Free energy of a lattice gas with plaquette interactions

Each site of the infinite square lattice is empty (0) or occupied (1). Every 2×2 block has Boltzmann weight 2 with no particle or one particle; 1 with just a pair along x, just a diagonal pair, three particles or four particles; and is otherwise forbidden. Bound κ = lim Z^(1/N), where Z sums these weights on a rectangle of N sites with free boundaries. The free energy per site is −kT ln κ.

Bounds are rounded outwards (lower ones down, upper ones up). Gaps and percentages come from the printed numbers.

Let λₙ and μₙ be the growth factors of Z per row on an open strip and on a cylinder, with rows of n sites along x. Building Z column by column instead uses a matrix S that is symmetric, because the weights are mirror symmetric. Rayleigh's principle for S, with half of a strip as trial vector, gives κ^(n−m) ≥ λₙ/λₘ for odd m < n, and tr Sⁿ gives κⁿ ≤ μₙ for even n (Calkin–Wilf).

Each growth factor is the top eigenvalue of a transfer matrix T. Rows equivalent under spatial symmetry form one class. Entry (i, j) sums the weights of all rows of class j that can follow one of class i. Rows that are forbidden, or that nothing can follow, are left out.

Strip of 1, on 0, 1: T = [1 1; 1 1], so λ₁ = 2.
Strip of 2, on 00, 01, 11: T = [2 4 1; 2 1 1; 1 2 1] has the characteristic factor x³ − 4x² − 6x + 3, so λ₂ ≈ 5.0672.
Cylinder of 2, joined both ways round, on 00, 01, 11: T = [4 8 1; 4 1 1; 1 2 1] has the characteristic factor x³ − 6x² − 26x + 21, so μ₂ ≈ 8.7086.
Strip of 3, on 000, 001, 010, 011, 101, 111: T = [4 8 4 4 4 1; 4 4 2 3 0 1; 4 4 0 0 1 1; 2 3 0 1 1 1; 4 0 1 2 0 1; 1 2 1 2 1 1] maps (52, 32, 26, 18, 20, 15) to (735, 457, 371, 253, 285, 213), so 253/18 ≤ λ₃ ≤ 457/32. Numerically, λ₃ ≈ 14.195.
Cylinder of 3, on 000, 001, 011, 111: T = [8 24 12 1; 8 8 1 1; 4 1 2 1; 1 3 3 1] maps (28, 15, 6, 4) to (660, 354, 143, 95), so 660/28 ≤ μ₃ ≤ 143/6. Numerically, μ₃ ≈ 23.603.
Strip of 4, on 0000, 0001, 0010, 0011, 0101, 0110, 0111, 1001, 1011, 1111: T = [8 16 16 8 16 4 4 8 8 1; 8 8 12 8 4 2 3 0 4 1; 8 12 4 2 2 0 2 4 1 1; 4 8 2 1 2 2 3 4 1 1; 8 4 2 2 1 0 1 0 1 1; 4 4 0 4 0 0 0 1 2 1; 2 3 2 3 1 0 1 1 2 1; 8 0 8 8 0 1 2 0 0 1; 4 4 1 1 1 1 2 0 1 1; 1 2 2 2 2 1 2 1 2 1] maps (33, 20, 17, 11, 11, 7, 6, 13, 7, 5) to (1337, 825, 692, 455, 429, 288, 242, 512, 282, 202), so 429/11 ≤ λ₄ ≤ 455/11. Numerically, λ₄ ≈ 40.626.
Cylinder of 4, on 0000, 0001, 0011, 0101, 0111, 1111: T = [16 64 32 32 16 1; 16 32 8 4 5 1; 8 8 9 0 2 1; 16 8 0 1 2 1; 4 5 2 1 3 1; 1 4 4 2 4 1] maps (227, 121, 48, 69, 26, 17) to (15553, 8311, 3285, 4738, 1773, 1162), so 1773/26 ≤ μ₄ ≤ 8311/121. Numerically, μ₄ ≈ 68.590.

Each eigenvalue lies between a Rayleigh quotient and the largest ratio (Tv)ᵢ/vᵢ of a positive vector (Collatz–Wielandt), and what follows uses those enclosures unrounded, or the exact values. The table takes the best m, and gives the least gap so far in ln κ over the estimated entropy, Δ ≈ 0.443 per site.
n | m | κ ≥ | κ ≤ | gap/Δ | time
2 | 1 | 2.5336 | 2.9511 | 34% | <0.01 s
3 | 1 | 2.6640 | – | 23% | <0.01 s
4 | 3 | 2.8620 | 2.8779 | 1.3% | <0.01 s
5 | 3 | 2.8678 | – | 0.79% | <0.01 s
6 | 5 | 2.87553 | 2.87606 | 0.042% | <0.01 s
7 | 5 | 2.87572 | – | 0.027% | <0.01 s
8 | 7 | 2.875964 | 2.875982 | 0.0014% | <0.01 s
9 | 7 | 2.875970 | – | 0.00094% | <0.01 s
10 | 9 | 2.87597812 | 2.87597879 | 5.3×10⁻⁵% | 0.01 s
11 | 9 | 2.87597834 | – | 3.5×10⁻⁵% | <0.01 s
12 | 11 | 2.875978592 | 2.875978622 | 2.4×10⁻⁶% | 0.04 s

Parity matters here: μ₃^(1/3) = 2.8685 is below κ. In ln κ, the row n = 4 lies 1.1% of Δ below the best lower bound and 0.15% above the best upper one, whereas the naive λ₄^(1/4) = 2.525 lies 29% below the lower. Strips and cylinders with rows along y give 2.875944 ≤ κ ≤ 2.875981 up to n = 10.

Altogether 1.0563929961 ≤ ln κ ≤ 1.0563930066. Averaging each interaction independently, like Pauling, gives κ ≈ 2 × 19/16 = 2.3750, whose logarithm lies 43% of Δ below the lower bound.